Sums of squares for the gap of a 5-state chain with a matrix-product ground state

On an infinite chain with the states |0⟩, |1⟩, |2⟩, |3⟩, |4⟩, Ω has amplitudes ⋯A(s₁)A(s₂)⋯, where
A(0) = [[0,1,0], [0,0,−1], [1,0,0]]
A(1) = [[0,0,1], [−1,0,0], [0,1,0]]
A(2) = [[1,0,0], [0,1,0], [0,0,−1]]
A(3) = [[0,0,1], [1,0,0], [0,−1,0]]
A(4) = [[1,0,0], [0,1,0], [0,0,1]]
In H = Σhᵢ, each h = 2P₁ + P₂ + 3P₃ + P₄ acts on 2 adjacent sites. The P's project on the spans of these orthogonal vectors (squared norms in brackets):
P₁: φ₁ = |00⟩ − |12⟩ (2); φ₂ = |14⟩ + |32⟩ (2); φ₃ = |34⟩ − |43⟩ (2); φ₄ = |00⟩ + |12⟩ + |34⟩ + |43⟩ (4); φ₅ = |14⟩ − |32⟩ − 2|41⟩ (6); φ₆ = 3|00⟩ + 3|12⟩ − 4|14⟩ + 12|21⟩ + 12|23⟩ + 4|32⟩ − 3|34⟩ − 4|41⟩ − 3|43⟩ (372)
P₂: φ₇ = |01⟩ + |24⟩ (2); φ₈ = |01⟩ − |24⟩ + 2|42⟩ (6)
P₃: φ₉ = |02⟩ − |31⟩ (2); φ₁₀ = |04⟩ + |33⟩ (2); φ₁₁ = |11⟩ − |20⟩ (2); φ₁₂ = |04⟩ − |33⟩ − 2|40⟩ (6); φ₁₃ = 3|02⟩ − 2|04⟩ + 3|11⟩ + 6|13⟩ + 3|20⟩ + 3|31⟩ + 2|33⟩ − 2|40⟩ (84)
P₄: φ₁₄ = |03⟩ − |22⟩ (2); φ₁₅ = |30⟩ − |44⟩ (2); φ₁₆ = |03⟩ + |22⟩ − |30⟩ − |44⟩ (4)
Bound the bulk gap Δ.

All bounds are rounded outwards (lower ones down, upper ones up). The percentage width comes from the printed bounds, as does the percentage after “at least”, which is rounded down.

The entries of A(s₁)A(s₂) give the 2-site states that occur in Ω:
(1,1): −|01⟩ + |03⟩ + |10⟩ + |22⟩ + |24⟩ + |30⟩ + |42⟩ + |44⟩
(1,2): |02⟩ + |04⟩ + |11⟩ − |13⟩ + |20⟩ + |31⟩ − |33⟩ + |40⟩
(1,3): −|00⟩ − |12⟩ + |14⟩ + |21⟩ + |23⟩ − |32⟩ + |34⟩ + |41⟩ + |43⟩
(2,1): −|00⟩ − |12⟩ − |14⟩ − |21⟩ + |23⟩ + |32⟩ + |34⟩ − |41⟩ + |43⟩
(2,2): −|01⟩ + |03⟩ − |10⟩ + |22⟩ + |24⟩ + |30⟩ + |42⟩ + |44⟩
(2,3): |02⟩ − |04⟩ − |11⟩ − |13⟩ − |20⟩ + |31⟩ + |33⟩ − |40⟩
(3,1): |02⟩ + |04⟩ − |11⟩ + |13⟩ − |20⟩ + |31⟩ − |33⟩ + |40⟩
(3,2): |00⟩ + |12⟩ + |14⟩ − |21⟩ + |23⟩ − |32⟩ − |34⟩ + |41⟩ − |43⟩
(3,3): |01⟩ + |03⟩ − |10⟩ + |22⟩ − |24⟩ + |30⟩ − |42⟩ + |44⟩
They span 9 of 25 dimensions. Products of length 2 span all 3×3 matrices and 3 sites have exactly 9 zero-energy states. So on any longer stretch those differ only by their end indices, and Ω is the infinite chain's only one.

The transfer map E(X) = ΣA(s)XA(s)ᵀ is [[2,1,2], [2,2,1], [1,2,2]] on X₁₁,X₂₂,X₃₃ and [[2,−1,0], [−2,0,−1], [1,0,0]] on X₁₂,X₂₃,X₃₁ (likewise transposed). From (x − 5)(x² − x + 1)(x³ − 2x² − 2x − 1)² = 0 its top eigenvalue is λ = 5, with left eigenvector L = diag(1, 1, 1) and right R = diag(1, 1, 1). The next in modulus is 2.83, so the correlation length is 1.76.

Upper bound. Superpose, with phases zˣ = e^(ikx), the states in which site x has B in place of A, where B(0) = 3e₃₂, B(1) = −3e₂₂, B(2) = 3e₁₂, B(3) = 2e₂₂ + e₃₃, B(4) = 2e₁₂ − e₂₃ in matrix units eᵢⱼ. A term of H feels only the copies with B under it, and each φ contributes:
φ | N = ⟨φ|BA + zAB⟩ | weight × tr(N†LNR)/‖φ‖²
φ₁ | 3e₂₂ − 3e₃₃ | 18
φ₂ | (−1+z)e₂₂ + (−1−z)e₃₃ | 4
φ₃ | −2e₁₁ + e₂₂ + e₃₃ | 6
φ₄ | 2e₁₁ − 2ze₂₂ + (−2+2z)e₃₃ | 8 − 4 cos k
φ₅ | 4e₁₁ + (−3+z)e₂₂ + (1−z)e₃₃ | 28/3 − (8/3) cos k
φ₆ | 2e₁₁ + (6−10z)e₂₂ + (−16−14z)e₃₃ | 296/93 + (164/93) cos k
φ₇ | (3−z)e₁₂ − ze₂₃ − 3e₃₁ | 10 − 3 cos k
φ₈ | (1+z)e₁₂ + (2+z)e₂₃ − 3e₃₁ | 8/3 + cos k
φ₉ | 2e₂₁ + 2e₃₂ | 12
φ₁₀ | 2e₂₁ + 2e₃₂ | 12
φ₁₁ | 3e₁₃ + 3e₂₁ | 27
φ₁₂ | (4−2z)e₁₃ + (4−2z)e₃₂ | 20 − 16 cos k
φ₁₃ | (−5+10z)e₁₃ − 9e₂₁ + (4−2z)e₃₂ | 113/14 − (29/7) cos k
φ₁₄ | (−3−z)e₁₂ − ze₂₃ + 3e₃₁ | 10 + 3 cos k
φ₁₅ | (−2+z)e₁₂ + (−1+z)e₂₃ + e₃₁ | 4 − 3 cos k
φ₁₆ | e₁₂ + 3e₂₃ + 2e₃₁ | 7/2
The sum 157.8 − (5869/217) cos k, over λ²tr(LR) = 75, is the energy per site: 1.743 at k = 0. Copies 0,1,2,3 sites apart overlap by 37/15, 77/75, 236/375, 224/625, and the Fourier sum of all overlaps is the squared norm per site, 713/96. So Δ ≤ 0.235. The single mode Σₓe^(ikx)(Oₓ − ⟨O⟩)Ω with O = |4⟩⟨0| and k = 0 gives 1.36. Optimizing B on 1, 2, 3 sites (36, 180, 900 parameters, 6 s) gives Δ ≤ 0.169, 0.137, 0.134 at k = 0.

Lower bounds. Let εₘ be the least nonzero level of m consecutive terms with open ends. Terms more than 1 apart commute, so their products are ≥ 0, and ‖h‖ ≤ 3. Squaring the block and adding its translates, as Knabe did, then gives Δ ≥ (mεₘ − 3)/(m − 1), which no length below makes positive. More flexibly, a semidefinite program makes Σᵢⱼhᵢhⱼ/(m − |i − j|) − γΣhᵢ/m + Y⊗1 − 1⊗Y ≥ 0 on the block, where Y acts on the excited states of m − 1 terms, within each class of strings that they connect. Over all translates Y cancels and only distant products are missing, so H² ≥ γH and Δ ≥ γ.
m | largest matrix | εₘ ≥ | unknowns in Y | γ | seconds
2 | 42 | 0.2447 | 45 | fails (≈ −1.0) | 0.06
3 | 209 | 0.2448 | 2301 | 0.0452 | 5

What mattered at m = 3. Each version of that inequality is limited by a worst block state (uncertified), whose products at distance 0, 1, … add up to about the best γ, in units of its energy. With Y = 0 it has 25, 52, 23% of its energy on successive terms, whereas Y forces equal shares.
version | % of its energy in the leading parts of h | products by distance | γ
Y = 0 | P₃: 50, P₁: 28, P₄: 14, P₂: 8 | 2.275, −3.057, 0.231 | none
no products beyond distance 1 | P₃: 50, P₁: 30, P₂: 10, P₄: 10 | 2.308, −2.812 | none
full | P₃: 36, P₁: 33, P₄: 16, P₂: 15 | 2.0430, −2.1920, 0.1942 | 0.0452
The best trial state puts 35, 15, 34, 16% of its energy in P₁, P₂, P₃, P₄.

So 0.0452 ≤ Δ ≤ 0.134, a width of 66% of the upper bound. The level ε₃ exceeds Δ by at least 82%. A ring of 6 sites has gap 0.129 (uncertified).